³⁵S in the d5/2–s1/2–d3/2 shell model with a Gaussian force, spin 5/2

³⁵S is modelled as eight protons and eleven neutrons outside an inert ¹⁶O core, in the finite basis of the orbits 0d5/2, 1s1/2 and 0d3/2 at ε = 0, 0.9 and 5.1 MeV. They interact only through the force v exp(−r₁₂²/(0.8 b)²), for oscillator orbitals of length b, with v = −40, −40, 0 and 0 MeV in triplet-even, singlet-even, triplet-odd and singlet-odd states. Bound E, the lowest of the 177 levels with spin I = 5/2.

Bounds are rounded outwards (lower ones down, upper ones up). Gaps come from the printed numbers, and each set of other percentages is rounded to sum to 100%, counting any unlisted rest.

Diagonal elements of the interaction V, in MeV:
d5/2–d5/2, J = 0…5: −2.34, −1.33, −0.71, −0.96, −0.37, −1.87
d5/2–s1/2, J = 2, 3: −0.69, −1.74 (T = 0) and −1.04, 0 (T = 1)
d5/2–d3/2, J = 1…4: −2.91, −1.48, −0.83, −1.87 (T = 0) and 0, −0.36, 0, −1.49 (T = 1)
s1/2–s1/2, J = 0, 1: −2.06, −2.06
s1/2–d3/2, J = 1, 2: −1.74, −1.04 (T = 0) and 0, −0.69 (T = 1)
d3/2–d3/2, J = 0…3: −1.56, −1.14, −0.41, −1.56
Between J = 0 pairs in d5/2, s1/2, d3/2, V ≈ [−2.34, −0.76, −1.91; −0.76, −2.06, −0.62; −1.91, −0.62, −1.56].

Average over all determinants of protons (d5/2)⁶ (s1/2)², neutrons (d5/2)⁶ (s1/2)² (d3/2)³. Pair counts times means of the unrounded V, isospin 0 then 1, are 21·(−1.4859) + 45·(−0.6165) for d5/2–d5/2, 12·(−1.3018) + 36·(−0.4339) for d5/2–s1/2, 9·(−1.6133) + 27·(−0.6340) for d5/2–d3/2, 3·(−2.0580) + 3·(−2.0580) for s1/2–s1/2, 3·(−1.3018) + 9·(−0.4339) for s1/2–d3/2 and 3·(−0.6048) for d3/2–d3/2. With Σε = 18.9, this centroid, taken without regard to spin, is −124.90.

H is the sum over 171 pairs of V + (ε₁ + ε₂)/18, whose lowest eigenvalues, with their (J, T), are at least −4.126 (0, 1), −4.117 (1, 0), −2.504 (3, 0) and −2.400 (2, 1). So E ≥ 171·(−4.126) ≥ −705.55. By Sasaki's bound one pair state holds at most (19 − 1)/2 = 9 pairs, so filling the multiplets gives E ≥ 27·(−4.126) + 27·(−4.117) + 63·(−2.504) + 54·(−2.400) ≥ −509.92.

Minimizing ⟨H⟩ over two-body density matrices that obey necessary conditions gives a lower bound. Coupled to good angular momentum, the matrix has 63 entries, with ⟨I²⟩ = 35/4 (which fixes the spin only on average) and ⟨T²⟩ ≥ 15/4. D, Q and G require ⟨O†O⟩ ≥ 0 for O = aa, a†a† and a†a, and T1 and T2 require ⟨O†O + OO†⟩ ≥ 0 for a†a†a† and a†a†a, in blocks labelled by the rank and isospin of O. Where a row's optimum clearly violates a block not yet imposed, one is named. The last row gives up isospin averaging, to fix exactly Z = 8 valence protons.
conditions | blocks, largest size | E ≥ | gap | violated eigenvalue | time
D | 10, 5 | −523.01 | 9268% | G(1, 0): −25 | 40 ms
DQ | 20, 5 | −137.28 | 339% | G(3, 0): −0.38 | 50 ms
DG | 22, 8 | −131.67 | 209% | Q(2, 0): −0.17 | 60 ms
DQG | 32, 8 | −128.03 | 125% | T2(3/2, 1/2): −0.095 | 50 ms
+T1 | 45, 22 | −128.02 | 124% | T2(5/2, 1/2): −0.070 | 0.1 s
+T2 | 60, 66 | −127.11 | 103% | – | 0.7 s
+sharp Z | 64, 130 | −125.72 | 71% | – | 19 s
From above, diagonalization (579 states, 0.2 s) gives −122.65. So −125.72 ≤ E ≤ −122.65 MeV, with the lower bound from the +sharp Z row, whose own certificate isn't printed. Gaps to that upper bound are shares of 4.32 MeV, the depth of V's lowest eigenvalue.

In the trial state, the DQG certificate's squares make up its gap of 5.38 MeV (G 73%, Q 27%). Of its 12 G blocks, these matter most. Listed, from unrounded values, are the lowest eigenvalue at the DQ optimum, the MeV lost if the block is dropped, its squares' value in the trial state, and the main transitions in its leading square.
block | eigenvalue | loss | value | transitions
(1, 0) | −0.35 | 3.3 | 0.64 | 72% d3/2→d5/2, 12% d5/2→d5/2, 8% s1/2→s1/2
(2, 0) | −0.33 | 0.63 | 1.34 | 62% d3/2→d5/2, 25% d3/2→s1/2, 5% d3/2→d3/2
(3, 0) | −0.38 | 0.33 | 0.75 | 65% d3/2→d3/2, 29% d5/2→d5/2
(1, 1) | −0.24 | 0.19 | 1.17 | 62% d3/2→d5/2, 20% d5/2→d5/2, 13% s1/2→s1/2

The orbits' occupations (uncertified), and the number of pairs in the fullest J = 0 isotriplet:
optimum | d5/2 | s1/2 | d3/2 | pairs
DQ | 10.86 | 3.61 | 4.54 | 6.36
DQG | 11.32 | 3.85 | 3.83 | 3.23
+T1 | 11.28 | 3.84 | 3.87 | 3.27
+T2 | 11.41 | 3.87 | 3.72 | 3.04
diagonalization | 11.23 | 3.53 | 4.24 | 2.68

With ⟨H⟩ ≤ −122.65 added, the last rung proves that the lowest state has, on average, 10.24 to 12.00 nucleons in d5/2, 2.66 to 4.00 in s1/2 and 3.15 to 5.08 in d3/2.